The third electron miniband of a nonpolar GaN/AlGaN superlattice with eight layers in 8.6 nm

At zero in-plane momentum, an electron's envelope u(z) has H = −(d/dz) p (d/dz) + V, with p = (38.1/m) meV nm² for a relative mass m. These model layers repeat without end:

layer | material | d (nm) | V (meV) | m
1 | Al0.5Ga0.5N | 0.8 | 850 | 0.26
2 | GaN | 1.5 | 0 | 0.2
3 | Al0.1Ga0.9N | 0.8 | 160 | 0.21
4 | Al0.5Ga0.5N | 1 | 850 | 0.26
5 | GaN | 1.5 | 0 | 0.2
6 | Al0.1Ga0.9N | 0.5 | 160 | 0.21
7 | Al0.5Ga0.5N | 0.5 | 850 | 0.26
8 | Al0.1Ga0.9N | 2 | 160 | 0.21

Enclose miniband 3 for all Bloch vectors, in meV.

All bounds are rounded outwards (lower ones down, upper ones up). Widths, gaps and percentages come from the printed bounds.

A free (Neumann) cut lets u jump, so it can only lower the levels. A hard (Dirichlet) one forces u = 0, and can only raise them. Neither leaves any dependence on the Bloch vector. Cutting all eight interfaces leaves boxes with levels V + p(jπ/d)², from j = 0 if free and j = 1 if hard. Here p ≈ 146.54, 190.5, 181.43, 146.54, 190.5, 181.43, 146.54, 181.43 and pπ²/d² ≈ 2260, 835.6, 2798, 1446, 835.6, 7163, 5785, 447.7. Rounded outwards, the free levels start 0, 0, 160, 160 and the hard ones 608, 836, 836, 1951.

Cutting through the middles of layers 1, 4 and 7 leaves three wells.

between layers | lowest free levels ≥ | lowest hard levels ≤
1 and 4 | 173.5, 593.7 | 227.7, 828.1
4 and 7 | 176.3, 657.6 | 266.8, 1052.9
7 and 1 | 281.1, 697.7 | 409.7, 1165.6

Sorted, these put miniband 3 in [281.1, 409.7] and miniband 4 above 593.7, which proves a gap between them.

Each level is certified by a count. A layer's solution with end values u and w gives ⟨H − E⟩ = a(u² + w²) − 2buw, where q = √(|E − V|/p), a = pq cot qd and b = pq/sin qd (hyperbolic if E < V). Adding these forms gives an exact Schur complement, a cyclic matrix in which neighbouring interfaces couple by −b (the last by +b if u is antiperiodic). So the levels below E number Σ ⌊qd/π⌋, over layers with E > V, plus that matrix's negative pivots (Wittrick–Williams).

By Floquet theory the bottom of miniband 3 is the third periodic level. At E = 344.9, with p and q unrounded in the later columns:

layer | E − V | q | qd | a | b
1 | −505.1 | 1.8566 | 1.485 | 301.47 | 129.87
2 | 344.9 | 1.3455 | 2.018 | −123.04 | 284.33
3 | 184.9 | 1.0095 | 0.808 | 175.19 | 253.45
4 | −505.1 | 1.8566 | 1.857 | 285.67 | 87.12
5 | 344.9 | 1.3455 | 2.018 | −123.04 | 284.33
6 | 184.9 | 1.0095 | 0.505 | 331.50 | 378.74
7 | −505.1 | 1.8566 | 0.928 | 372.79 | 254.86
8 | 184.9 | 1.0095 | 2.019 | −88.08 | 203.23

From the interface before layer 1, the diagonal is 213.39, 178.43, 52.15, 460.86, 162.63, 208.46, 704.29, 284.71 and the corner entry −203.23. These rounded entries have pivots 213, 99.4, −761, 545, 149, −335, 1132, 0.59, of the same signs as the exact ones, so the count is 0 + 2 = 2 and the bottom is above 344.9.

The top of miniband 3 is the third antiperiodic level. At E = 350.5:

layer | E − V | q | qd | a | b
1 | −499.5 | 1.8463 | 1.477 | 300.306 | 130.338
2 | 350.5 | 1.3564 | 2.035 | −129.263 | 288.928
3 | 190.5 | 1.0247 | 0.820 | 173.554 | 254.329
4 | −499.5 | 1.8463 | 1.846 | 284.370 | 87.581
5 | 350.5 | 1.3564 | 2.035 | −129.263 | 288.928
6 | 190.5 | 1.0247 | 0.512 | 330.537 | 379.232
7 | −499.5 | 1.8463 | 0.923 | 371.951 | 255.248
8 | 190.5 | 1.0247 | 2.049 | −96.454 | 209.441

From the interface before layer 1, the diagonal is 203.852, 171.043, 44.291, 457.924, 155.107, 201.274, 702.488, 275.497 and the corner entry 209.441. These rounded entries have pivots 204, 87.7, −907, 529, 141, −392, 1069, −0.15, of the same signs as the exact ones, so the count is 0 + 3 = 3 and the top is below 350.5.

Bisecting on the same count gives the levels for each choice of cut:

cut at | bottom ≥ | top ≤ | excess over the last row's width | time
every interface | 160 | 836 | 1.2×10⁴% | –
every barrier | 281.1 | 409.7 | 2238% | 0.6 s
middle of layer 1 only | 323.2 | 367.9 | 713% | 0.1 s on average
middle of layer 2 only | 260 | 518 | 4591% | –
middle of layer 3 only | 344.5 | 364.6 | 265% | –
middle of layer 4 only | 344.40 | 351.51 | 29% | –
middle of layer 5 only | 277 | 611 | 5973% | –
middle of layer 6 only | 319.9 | 353.7 | 515% | –
middle of layer 7 only | 300.9 | 379.5 | 1329% | –
middle of layer 8 only | 342 | 635 | 5227% | –
no cut | 344.98 | 350.48 | – | 0.2 s

The free cut in layer 7 loses about 44 at the bottom. Adding γu² just after it and subtracting γu² just before it changes nothing in the uncut crystal, but makes the bound 332.15 at γ = 180, 344.97 at γ = 370 and 281.79 at γ = 740 meV nm. These γ are chosen from the uncut crystal's edge state, as about half, once and twice its p(du/dz)/u ≈ 368 there.

With no cut, the bottom is also at most 344.99 and the top at least 350.47, so the width lies in [5.48, 5.50]. Miniband 2 ends in [217.61, 217.62], so the gap below lies in [127.36, 127.38]. Miniband 4 starts in [634.86, 634.87], so the gap above lies in [284.38, 284.40].